Heat-bath dynamics of a binary source with two bits of memory

A doubly infinite stationary sequence of bits continues with a 1 after 00, 01, 10 and 11 with probabilities 3/4, 1/3, 1/3 and 1/4. At rate 1 each site is redrawn given all the others. Bound the generator's gap Δ in equilibrium.

All bounds are rounded outwards (lower ones down, upper ones up), and net rates are rounded down. The percentage width comes from the printed bounds, as does the percentage after “at least”, which is rounded down.

Minus the generator is H = Σhᵢ, with projectors hᵢ = 1 − (conditional average over site i). In each context, with a dot for that site, the odds of 0:1 are
3:64 in 00·00
9:32 in 00·01 10·00
2:3 in 00·10 01·00
1:1 in 00·11 11·00
4:1 in 01·01 10·10
64:27 in 01·10
32:9 in 01·11 11·10
27:16 in 10·01
6:1 in 10·11 11·01
16:3 in 11·11

Path coupling gives Δ ≥ κ if a one-site difference between two copies always heals faster, by κ, than it spreads. It spreads to a neighbour at the difference of that neighbour's two flip rates. The worst contexts, one for each net rate:
context | healing rate | spreading rates at offsets −2,−1,1,2 | net
1000·0011 | 1 | 720/1763, 119/335, 119/205, 5/14 | −0.702
0100·0001 | 1 | 2/5, 119/205, 119/335, 720/1763 | −0.745
1100·0011 | 1 | 5/14, 119/205, 119/205, 5/14 | −0.876
0100·0011 | 1 | 2/5, 119/205, 119/205, 5/14 | −527/574
0100·0010 | 1 | 2/5, 119/205, 119/205, 2/5 | −197/205
So it fails.

H² is H plus anticommutators, and only nearby ones can be negative. They obey {hᵢ,hⱼ} ≥ −c(hᵢ + hⱼ), with c the largest canonical correlation below 1 between the two sites, given the rest. The leading cases at each distance, one for each nonzero value:
context | joint weights | c²
00··00 | [[3,64], [64,96]] | 3808²/(67·160·67·160) = 14161/112225
00··01 | [[9,32], [192,48]] | 5712²/(41·240·201·80) = 14161/68675
00··10 | [[18,27], [64,27]] | 1242²/(45·91·82·54) = 1587/18655
00··11 | [[9,9], [32,9]] | 207²/(18·41·41·18) = 529/6724
01··01 | [[108,64], [162,27]] | 7452²/(172·189·270·91) = 9522/136955
10··01 | [[9,32], [32,8]] | 952²/(41·40·41·40) = 14161/42025
10··11 | [[54,54], [32,9]] | 1242²/(108·41·86·63) = 1587/24682
00·0·01 | [[81,288], [1728,1024]] | 414720²/(369·2752·1809·1312) = 0.0714
01·0·01 | [[18,64], [27,16]] | 1440²/(82·43·45·80) = 0.163
01·0·10 | [[8,12], [12,3]] | 120²/(20·15·20·15) = 4/25
01·0·11 | [[4,4], [6,1]] | 20²/(8·7·10·5) = 1/7
10·0·01 | [[243,864], [864,512]] | 622080²/(1107·1376·1107·1376) = 0.167
10·0·11 | [[27,27], [96,16]] | 2160²/(54·112·123·43) = 0.146
11·0·11 | [[6,6], [6,1]] | 30²/(12·7·12·7) = 25/196
So c ≤ 119/205 and 0.409 at distances 1 and 2: H² ≥ (1 − 2Σc)H has coefficient −0.979 and fails.

The transfer matrix on 00, 01, 10, 11 is [[3,9,0,0], [0,0,8,4], [8,4,0,0], [0,0,9,3]]/12. From (x − 1)(144x³ + 72x² + 49x + 5) = 0 its top eigenvalue is 1, with left vector (8, 9, 9, 4) and right (1, 1, 1, 1). So P(000) = 1/15, P(001) = 1/5, P(010) = 1/5, P(011) = 1/10, P(100) = 1/5, P(101) = 1/10, P(110) = 1/10, P(111) = 1/30.

Upper bounds. A test function Σₓe^(ikx)uₓ gives Δ ≤ f/S, its Dirichlet form over its variance, per site. Below, [w] is 1 where the string w occurs and 0 elsewhere. For u = [0] at k = 2π/3, f sums probability × rate × |change|² over one direction of each move that contributes: 00(1→0)00 4/45 × 3/67 × 1; 00(1→0)01 2/45 × 9/41 × 1; 00(1→0)10 1/20 × 2/5 × 1; 00(1→0)11 1/60 × 1/2 × 1; 10(1→0)00 2/45 × 9/41 × 1; 10(1→0)01 1/45 × 27/43 × 1; 10(1→0)10 1/40 × 4/5 × 1; 10(1→0)11 1/120 × 6/7 × 1; 01(1→0)00 1/20 × 2/5 × 1; 01(1→0)01 1/40 × 4/5 × 1; 01(1→0)10 3/160 × 64/91 × 1; 01(1→0)11 1/160 × 32/41 × 1; 11(1→0)00 1/60 × 1/2 × 1; 11(1→0)01 1/120 × 6/7 × 1; 11(1→0)10 1/160 × 32/41 × 1; 11(1→0)11 1/480 × 16/19 × 1. S is the Fourier sum of the covariances at all distances. The best few distinct bounds from each length of string, with k the best multiple of π/2 or π/3 for each u:
u | mean | covariance at distance 0, 1, … | k | S | f | Δ ≤
[0] | 17/30 | 221/900, −49/900, −49/900 | 2π/3 | 0.446 | 0.173 | 0.388
[00] | 4/15 | 44/225, −1/225, −49/900 | 2π/3 | 0.3007 | 0.1484 | 0.494
[01] | 3/10 | 21/100, −9/100, −7/300 | 2π/3 | 0.4195 | 0.2286 | 0.545
[001] | 1/5 | 4/25, −1/25, −1/25 | 2π/3 | 0.3054 | 0.1865 | 0.611
[010] | 1/5 | 4/25, −1/25, 1/225 | 2π/3 | 0.2786 | 0.1404 | 0.504
[1001] | 3/20 | 51/400, −9/400, −9/400, 11/400 | 2π/3 | 0.2465 | 0.1219 | 0.495
Optimizing u on 3, 4, 5, 7, 9 sites (4, 8, 16, 64, 256 parameters, 0.5 s) gives Δ ≤ 0.3368, 0.3331, 0.3321, 0.3318, 0.3317 at k = 5π/8.

Lower bounds. Let εₘ be the least nonzero level of m consecutive terms with the worst fixed boundary. Terms more than 2 apart commute, so their products are ≥ 0, and ‖h‖ ≤ 1. Squaring the block and adding its translates, as Knabe did, then gives Δ ≥ (mεₘ − 2²)/(m − 2), which no length below makes positive. A semidefinite program also finds a γ for which H² − γH splits into positive m-term pieces and positive distant products, so Δ ≥ γ.
m | largest matrix | εₘ ≥ | that boundary | unknowns in the program | γ | seconds
3 | 8 | 0.4583 | 10…11 | 96 | 0.259 | 0.05
4 | 16 | 0.4445 | 01…01 | 448 | 0.312 | 0.1
5 | 32 | 0.3823 | 10…01 | 1920 | 0.3233 | 2
6 | 64 | 0.3920 | 10…11 | 7936 | 0.3277 | 67
7 | 128 | 0.3807 | 00…00 | – | not run | 0.1
8 | 256 | 0.3640 | 10…01 | – | not run | 0.5

So 0.3277 ≤ Δ ≤ 0.3317, a width of 1.2% of the upper bound. The level ε₈ exceeds Δ by at least 9.7%.